Testing twelve moments of two boson modes

The a are boson annihilation operators. Does any state have these means?
  (a) ⟨a₁²⟩ = 0.2, ⟨a₁a₂⟩ = 1.2, ⟨a₁²a₂⟩ = −0.1, ⟨a₁†a₁⟩ = 0.85, ⟨a₂†a₂⟩ = 0.8, ⟨a₁†a₁²⟩ = 0.3, ⟨a₁†a₁a₂⟩ = 0, ⟨a₁†²a₁²⟩ = 0, ⟨a₁†a₁²a₂⟩ = 0.3, ⟨a₂†a₁²a₂⟩ = −0.4, ⟨a₁†a₂†a₁²⟩ = −0.2, ⟨a₁†a₂†a₁a₂⟩ = 0.35
  (b) ⟨a₁²⟩ = −0.5, ⟨a₁a₂⟩ = 0.2, ⟨a₁²a₂⟩ = 0.1, ⟨a₁†a₁⟩ = 0.04, ⟨a₂†a₂⟩ = 1.34, ⟨a₁†a₁²⟩ = −0.1, ⟨a₁†a₁a₂⟩ = 0, ⟨a₁†²a₁²⟩ = 0.3, ⟨a₁†a₁²a₂⟩ = 0.1, ⟨a₂†a₁²a₂⟩ = 0.4, ⟨a₁†a₂†a₁²⟩ = −0.3, ⟨a₁†a₂†a₁a₂⟩ = 0.3
  (c) ⟨a₁²⟩ = 0.4, ⟨a₁a₂⟩ = −0.3, ⟨a₁²a₂⟩ = 0.6, ⟨a₁†a₁⟩ = 0.6, ⟨a₂†a₂⟩ = 0.4, ⟨a₁†a₁²⟩ = −0.5, ⟨a₁†a₁a₂⟩ = −0.2, ⟨a₁†²a₁²⟩ = 0.1, ⟨a₁†a₁²a₂⟩ = 0.8, ⟨a₂†a₁²a₂⟩ = −0.2, ⟨a₁†a₂†a₁²⟩ = 0.1, ⟨a₁†a₂†a₁a₂⟩ = 0.1
  (d) ⟨a₁²⟩ = −0.4, ⟨a₁a₂⟩ = 0.2, ⟨a₁²a₂⟩ = −0.5, ⟨a₁†a₁⟩ = 0.4, ⟨a₂†a₂⟩ = 1.05, ⟨a₁†a₁²⟩ = 0.3, ⟨a₁†a₁a₂⟩ = −0.15, ⟨a₁†²a₁²⟩ = 0.6, ⟨a₁†a₁²a₂⟩ = −0.1, ⟨a₂†a₁²a₂⟩ = −0.3, ⟨a₁†a₂†a₁²⟩ = −0.2, ⟨a₁†a₂†a₁a₂⟩ = 0.05

(a) For A = x₁·a₁ + x₂·a₁†a₁ + x₃·a₁†a₂† + x₄·a₂†a₁ with real x, every state has ⟨A†A⟩ = xᵀMx ≥ 0. Here Mᵢⱼ is the real part of ⟨Oᵢ†Oⱼ⟩, for the operators O in A. The given means are real, so the adjoint of each operator has the same mean:
  M₁₁ = ⟨a₁†a₁⟩; M₁₂ = ⟨a₁†a₁²⟩; M₁₃ = ⟨a₁²a₂⟩; M₁₄ = ⟨a₁†a₁a₂⟩
  M₂₂ = ⟨a₁†a₁⟩ + ⟨a₁†²a₁²⟩; M₂₃ = ⟨a₁a₂⟩ + ⟨a₁†a₁²a₂⟩; M₂₄ = ⟨a₁†a₂†a₁²⟩
  M₃₃ = 1 + ⟨a₁†a₁⟩ + ⟨a₂†a₂⟩ + ⟨a₁†a₂†a₁a₂⟩; M₃₄ = ⟨a₁²⟩ + ⟨a₂†a₁²a₂⟩
  M₄₄ = ⟨a₁†a₁⟩ + ⟨a₁†a₂†a₁a₂⟩
With the given numbers, M = [[0.85, 0.3, −0.1, 0], [0.3, 0.85, 1.5, −0.2], [−0.1, 1.5, 3, −0.2], [0, −0.2, −0.2, 1.2]]. No principal 2 × 2 minor is negative. Completing squares,
  20xᵀMx = (2/3)(−x₂ − x₃ + 6x₄)² + (1/17)(17x₁ + 6x₂ − 2x₃)² + (1/36975)(725x₂ + 1532x₃)² − (3174/725)x₃².

The squared forms are independent, so a negative coefficient makes xᵀMx negative for some x, and no state has these means. For example, A = a₁ + a₁†a₂† − 2a₁†a₁ demands 1 − 4⟨a₁a₂⟩ + 6⟨a₁†a₁⟩ + ⟨a₂†a₂⟩ + 2⟨a₁²a₂⟩ − 4⟨a₁†a₁²⟩ + ⟨a₁†a₂†a₁a₂⟩ − 4⟨a₁†a₁²a₂⟩ + 4⟨a₁†²a₁²⟩ ≥ 0, but 1 − 4·1.2 + 6·0.85 + 0.8 + 2·(−0.1) − 4·0.3 + 0.35 − 4·0.3 = −0.15.

(b) With the given numbers, M = [[0.04, −0.1, 0.1, 0], [−0.1, 0.34, 0.3, −0.3], [0.1, 0.3, 2.68, −0.1], [0, −0.3, −0.1, 0.34]]. Completing squares,
  50xᵀMx = (1/2)(2x₁ − 5x₂ + 5x₃)² + (1/18)(9x₂ + 55x₃ − 30x₄)² − (1/297)(−260x₃ + 99x₄)² + (53773/297)x₃².

No state has these means: A = a₁ + a₂†a₁ + a₁†a₁ demands 3⟨a₁†a₁⟩ + 2⟨a₁†a₁a₂⟩ + 2⟨a₁†a₁²⟩ + ⟨a₁†a₂†a₁a₂⟩ + 2⟨a₁†a₂†a₁²⟩ + ⟨a₁†²a₁²⟩ ≥ 0, but 3·0.04 + 2·(−0.1) + 0.3 + 2·(−0.3) + 0.3 = −0.08.

(c) With the given numbers, M = [[0.6, −0.5, 0.6, −0.2], [−0.5, 0.7, 0.5, 0.1], [0.6, 0.5, 2.1, 0.2], [−0.2, 0.1, 0.2, 0.7]]. Completing squares,
  10xᵀMx = (1/6)(6x₁ − 5x₂ + 6x₃ − 2x₄)² + (1/15)(10x₂ + 15x₃ + 4x₄)² + (1/1185)(−50x₂ + 79x₄)² − (939/158)x₂².

No state has these means: A = 2a₁ − a₁†a₂† + a₁†a₁ demands 1 − 2⟨a₁a₂⟩ + 6⟨a₁†a₁⟩ + ⟨a₂†a₂⟩ − 4⟨a₁²a₂⟩ + 4⟨a₁†a₁²⟩ + ⟨a₁†a₂†a₁a₂⟩ − 2⟨a₁†a₁²a₂⟩ + ⟨a₁†²a₁²⟩ ≥ 0, but 1 − 2·(−0.3) + 6·0.6 + 0.4 − 4·0.6 + 4·(−0.5) + 0.1 − 2·0.8 + 0.1 = −0.2.

(d) With the given numbers, M = [[0.4, 0.3, −0.5, −0.15], [0.3, 1, 0.1, −0.2], [−0.5, 0.1, 2.5, −0.7], [−0.15, −0.2, −0.7, 0.45]]. Completing squares,
  20xᵀMx = (1/8)(8x₁ + 6x₂ − 10x₃ − 3x₄)² + (1/248)(62x₂ + 38x₃ − 7x₄)² + (1/7378)(−517x₃ + 238x₄)² − (1083/238)x₃².

No state has these means: A = 2a₁ + 2a₂†a₁ + a₁†a₂† demands 1 + 4⟨a₁²⟩ + 9⟨a₁†a₁⟩ + ⟨a₂†a₂⟩ + 4⟨a₁²a₂⟩ + 8⟨a₁†a₁a₂⟩ + 4⟨a₂†a₁²a₂⟩ + 5⟨a₁†a₂†a₁a₂⟩ ≥ 0, but 1 + 4·(−0.4) + 9·0.4 + 1.05 + 4·(−0.5) + 8·(−0.15) + 4·(−0.3) + 5·0.05 = −0.1.